Stretching zero-point energy of dichloroacetic acid

Consider the 7 bonds of dichloroacetic acid (SMILES O=C(O)C(Cl)Cl), with the dihedrals H–C–C–O(terminal) near 150° and O–C–O–H near 0°, leaving out all other motion: 1 is C–Cl (1.801 Å, a = 1.72 Å⁻¹); 2 is C–C (1.534 Å, a = 1.85 Å⁻¹); 3 is C–O (1.197 Å, a = 2.24 Å⁻¹); 4 is C–O (1.343 Å, a = 2.22 Å⁻¹); 5 is C–Cl (1.773 Å, a = 1.72 Å⁻¹); 6 is C–H (1.095 Å, a = 1.96 Å⁻¹); 7 is O–H (0.973 Å, a = 2.32 Å⁻¹). With Δrᵢ a bond's extension and aᵢ its Morse parameter, let xᵢ = aᵢΔrᵢ ∈ ℝ, pᵢ = −i∂/∂xᵢ and yᵢ = 1 − exp(−xᵢ). Wilson's kinetic matrix and B3LYP/def2-SVP force constants, rounded and without couplings under 0.4%, give symmetric matrices g and f. In cm⁻¹, H = p·gp + y·fy, with

p·gp = 5.58(p₁² + p₅²) + 9.62p₂² + 12.3p₃² + 12.1p₄² + 69.7p₆² + 95.7p₇² − 2.7(p₁p₂ + p₁p₆) − 3.2(p₁p₅ + p₂p₅ + p₄p₇) − 6.8p₂p₃ − 3.8p₂p₄ − 3.6p₂p₆ − 8p₃p₄ − 3p₅p₆,
y·fy = 25800y₁² + 30900y₂² + 72600y₃² + 34300y₄² + 29000y₅² + 35800y₆² + 37000y₇² + 3300y₁y₂ + 550y₁y₄ + 8400y₁y₅ + 940y₁y₆ + 7000y₂y₃ + 5100y₂y₄ + 3200y₂y₅ + 340y₂y₆ − 310y₂y₇ + 13000y₃y₄ − 950y₃y₇ + 290y₄y₅ + 1600y₄y₇ + 920y₅y₆.

Bound its lowest eigenvalue E. All claims are about this model, not about experiment.

Bounds, including any figure marked "at least", are rounded outwards (lower ones down, upper ones up); within lower bounds, ε and d·η/2 are rounded up, and the bonds' energies down. The percentages below come from the printed numbers.

Uncoupled, each bond would be a Morse oscillator with energy √(gᵢᵢfᵢᵢ) − gᵢᵢ/4, in all 378.031 + 542.809 + 941.901 + 641.203 + 400.874 + 1562.214 + 1857.803 = 6324.835. Since |2gᵢⱼpᵢpⱼ| ≤ ε(gᵢᵢpᵢ² + gⱼⱼpⱼ²) for ε = |gᵢⱼ|/√(gᵢᵢgⱼⱼ), and likewise for f, paying for the cross terms leaves the shares (0.459, 0.036, 0.359, 0.447, 0.417, 0.784, 0.952) of the gᵢᵢ and (0.761, 0.723, 0.785, 0.752, 0.772, 0.963, 0.962) of the fᵢᵢ. So E ≥ 223.6 + 87.87 + 500.54 + 372.15 + 227.65 + 1358.89 + 1778.01 = 4548.71, and with one quantum in bond 2 the next level is at least 4723.94.

Completing a square with any vector field F(x) gives p·gp ≥ div F − F·g⁻¹F. Take F = N(y − η) for a matrix N with diagonal d, so that div F = Σdᵢ(1 − yᵢ), and put η = f⁻¹d/2. What remains is a quadratic form, and

E ≥ tr N − d·η/2 whenever f − Nᵀg⁻¹N ⪰ 0.

For N = diag(246, 259.2, 638.3, 442.9, 250.5, 1455.3, 1849.2) that matrix has the pivots 12600, 20500, 24500, 11000, 12800, 1080, 0.500, and E ≥ 5141.4 − 41.38. The choice N = √(gf) makes the matrix vanish. Its trace is half the sum of the harmonic frequencies 622.3, 813.8, 963.6, 1264.1, 1901.4, 3159.5, 3762.7, which before their rounding is at least 6243.66. It has d = (362.53, 509.11, 916.21, 611.11, 384.55, 1578.73, 1881.41) and η = (0.00531, 0.00651, 0.00556, 0.00671, 0.00512, 0.0219, 0.0254), whose unrounded values give d·η/2 ≤ 49.36.

From above, take the product of exp(−bᵢ(1 − mᵢ)xᵢ + bᵢyᵢ), with b = (68, 56.68, 76.83, 53.24, 72.09, 22.66, 19.66) and means ⟨y⟩ = m = (0.00556, 0.00702, 0.0057, 0.00713, 0.00536, 0.0219, 0.0254). Its energy is 3138.29 (kinetic) + 3138.72 (variances) + 50.26 (m·fm). Ritz's method multiplies it by polynomials in y. Each distance below is to the best opposite bound, 6194.30 or 6194.77, relative to the anharmonic correction 49.36.

method | bound | distance | time
N diagonal | ≥ 5100.02 | 2220% | 40 ms
N on bonds that meet (27 entries) | ≥ 6165.9 | 58% | 80 ms
N full (49 entries) | ≥ 6194.30 | 0.95% | 30 ms
degree 0 (1 function) | ≤ 6327.3 | 269% | 70 ms
degree 2 (36 functions) | ≤ 6208.9 | 30% | 100 ms
degree 4 (330 functions) | ≤ 6196.5 | 4.5% | 100 ms
degree 6 (1716 functions) | ≤ 6194.95 | 1.3% | 200 ms
degree 8 (6435 functions) | ≤ 6194.77 | 0.95% | 500 ms

Temple's inequality cannot start, since 4723.94 is 1470 below the trial energy. So 6194.30 ≤ E ≤ 6194.77 for dichloroacetic acid, and the uncoupled value is too high by at least 130.

Forcing some entries of N to zero, and maximizing its trace again, shows what the 5 kinds of pair with the largest |NᵢⱼNⱼᵢ| are worth; the loss is the fall in the lower bound. Couplings are relative to the geometric mean of the diagonal, and the correlation of the y's is the Ritz state's.

pairs | bonds | in g | in f | correlation | loss
(2,3) | C–C, C–O | −0.313 | 0.074 | −0.191 | 190
(3,4) | C–O, C–O | −0.328 | 0.130 | −0.229 | 170
(2,4) | C–C, C–O | −0.176 | 0.078 | −0.143 | 86
(2,5) | C–C, C–Cl | −0.218 | 0.053 | −0.142 | 80
(1,2) | C–Cl, C–C | −0.184 | 0.058 | −0.127 | 62

For other masses, recalculate the full N, and the Ritz value at degree 8 with b and m adapted to the new g. A deuteron on bond 6 makes g₆₆ = 37.6 and 5779.29 ≤ E ≤ 5779.77. A deuteron on bond 7 makes g₇₇ = 50.72 and 5693.16 ≤ E ≤ 5693.61. In this model deuterium therefore prefers bond 7 (O–H), by at least 85 cm⁻¹.

Gaps and ratios use the printed bounds unless stated. Intermediate decimals and uncertified values are each rounded from full precision. The final lower bound is that of the full N, kept to eight decimals.